Seven neutrons in the 0k17/2 shell with a schematic force: bounds on the lowest I = 67/2 level

Seven neutrons occupy one j = 17/2 orbit, a finite basis of 18 states. In MeV,
H = −n₀ − 3 n₂ + 2 n₄ + n₈ − n₁₀ − n₁₂ + 2 n₁₄,
where n_J counts the pairs of angular momentum J = 0, 2, …, 16. Bound E, the lowest of the two levels with total spin I = 67/2.

Bounds are rounded outwards (lower ones down, upper ones up), and the certificate's collected terms down. Gaps and percentages come from the printed numbers.

⟨H⟩ depends only on the mean n_J ≥ 0, so minimizing it under any conditions that every state obeys bounds E from below. There are 7·6/2 = 21 pairs, so E ≥ 21·(−3) = −63. Written as a sum over pairs, I² fixes X = 6 n₂ + 20 n₄ + 42 n₆ + 72 n₈ + 110 n₁₀ + 156 n₁₂ + 210 n₁₄ + 272 n₁₆ at I(I + 1) + 7·5·j(j + 1) = 4623/4 + 11305/4 = 3982. These sum rules give −19.52, at n₂ ≈ 6.50 and n₁₆ ≈ 14.50.

The square of the rank-k multipole operator (k = 2, …, 17) can't be negative. Recoupled into pairs, it is G_k = 7 + 2 Σ R_k(J) n_J ≥ 0, with R_k(J) = −18{17/2 17/2 J; 17/2 17/2 k} (a 6j symbol). With v particles unpaired (the seniority), the quasi-spin Casimir gives n₀ = (7 − v)(13 − v)/36. Only v = 7 occurs here, so n₀ = 0.

Of these 17 inequalities the minimum violates four. Each step imposes the violated one that raises the bound most. Bounds come from the unrounded minima.
1. G₅ ≈ 7 − 2 n₀ − 0.983 n₂ + 0.4206 n₄ + 0.8345 n₆ + 0.0042 n₈ − 0.7209 n₁₀ − 0.0181 n₁₂ + 0.707 n₁₄ − 0.9303 n₁₆ is −12.9 there. Imposing G₅ ≥ 0 gives E ≥ −15.27, at n₂ ≈ 0.498, n₁₂ ≈ 13.77 and n₁₆ ≈ 6.73. In its place, G₃ (which was −9.3) would give −16.63, G₇ (which was −1.3) would give −18.30 and G₁₇ (which was −2.3) would give −18.38.
2. G₆ ≈ 7 + 2 n₀ + 0.6347 n₂ − 0.7703 n₄ − 0.4437 n₆ + 0.6201 n₈ + 0.2212 n₁₀ − 0.6705 n₁₂ + 0.518 n₁₄ − 0.7248 n₁₆ is −6.8 there. Imposing G₆ ≥ 0 gives E ≥ −7.46, at n₂ ≈ 2.44, n₁₂ ≈ 7.38, n₁₄ ≈ 3.62 and n₁₆ ≈ 7.56. In its place, G₁₁ (which was −1.9) would give −12.96, G₂ (which was −3.1) would give −13.14 and G₁₂ (which was −1.2) would give −13.95.
3. G₃ = 7 − (9044 n₀ + 7091 n₂ + 3241 n₄ − 994 n₆ − 3766 n₈ − 3595 n₁₀ − 329 n₁₂ + 3640 n₁₄ + 1904 n₁₆)/4522 is −2.39 there. Imposing G₃ ≥ 0 gives E ≥ −6.90, at n₂ ≈ 1.73, n₁₀ ≈ 1.25, n₁₂ ≈ 7.36, n₁₄ ≈ 3.45 and n₁₆ ≈ 7.21.
Now all 17 hold. For a certificate, subtract the conditions with rounded multipliers, collect terms, and give all 21 pairs the lowest coefficient:
H ≥ H − 0.87593 G₅ − 1.3845 G₆ − 0.23616 G₃ − 0.017162 (X − 3982)
≥ 50.8629 − 1.5449 n₀ − 2.7504 n₂ + 2.5241 n₄ − 0.8893 n₆ − 1.2946 n₈ − 2.7504 n₁₀ − 2.7504 n₁₂ − 2.7503 n₁₄ − 2.7503 n₁₆
≥ 50.8629 − 21·2.7504 ≥ −6.90.
Leaving out one group at a time, the linear program falls to −19.52 without the odd-rank G_k and to −12.96 without the even-rank G_k, and can spare seniority.

Trial states in this sector bound E from above. One of greatest G₂, with n_J ≈ 0, 0.10, 0.70, 0.77, 1.42, 2.24, 3.40, 5.00, 7.38, gives E ≤ 6.90. The best I = 67/2 vector in 7 determinants (8 ms), with n_J ≈ 0, 0.06, 0.60, 0.60, 1.68, 2.49, 3.37, 4.76, 7.44, gives E ≤ 6.38. The best vector's excess of 13.28 MeV over −6.90 comes from the certificate's terms (multiplier times value in the unrounded state), led by 1.3845·2.71 for G₆ (28%), 5.2745·0.603 for n₄ (24%), 1.4558·1.68 for n₈ (18%), 0.87593·2.30 for G₅ (15%) and 1.8611·0.603 for n₆ (8%).

For O of the form a†a†a† (T1) or a†a†a (T2), the three-body terms of O†O + OO† ≥ 0 cancel, which leaves 46 matrix conditions on the n_J, of size ≤ 9. Step 3 violates 20, above all T2 at rank 7/2. That one implies 105 n₀ − 20 n₂ + 40 n₄ + 17 n₆ + 92 n₈ + 10 n₁₀ − 33 n₁₂ + 38 n₁₄ − 23 n₁₆ ≥ 0, where step 3 has −300, and this cut alone gives −0.24. With all 46, a minimum (uncertified) has n_J ≈ 0, 0.11, 0.00, 0.73, 1.22, 3.11, 4.47, 4.26, 7.09.
conditions | E ≥ | gap | time
sum rules | −19.52 | 518% | <1 ms
linear program | −6.90 | 266% | 1 ms
+ T1 | −3.45 | 197% | 30 ms
+ T2 | 1.82 | 91% | 70 ms
Gaps to the upper bound are shares of the 5 MeV spread of the pair energies. So 1.82 ≤ E ≤ 6.38 MeV, with the lower bound from the T2 row, whose own certificate isn't printed.

Nearby spins have these numbers of levels, two lower bounds and upper bound.
I | levels | linear program | + T1, T2 | E ≤
59/2 | 7 | −10.91 | −1.11 | 2.15
61/2 | 6 | −10.00 | −0.42 | 1.96
63/2 | 4 | −8.86 | 0.33 | 3.30
65/2 | 4 | −8.05 | 1.04 | 3.85
67/2 | 2 | −6.90 | 1.82 | 6.38
69/2 | 2 | −5.71 | 2.61 | 5.09
71/2 | 1 | −4.50 | 3.41 | 5.86
73/2 | 1 | −3.24 | 4.27 | 7.39
A further trial vector, of unrestricted spin, puts the ground state at or below −5.22. Run on all 38 possible spins, listed or not, the linear program leaves I ≤ 69/2 for it, the least bound among the rest being −4.50 at I = 71/2. Adding T1 and T2 leaves I ≤ 43/2, the least bound among the rest being −4.92 at I = 45/2.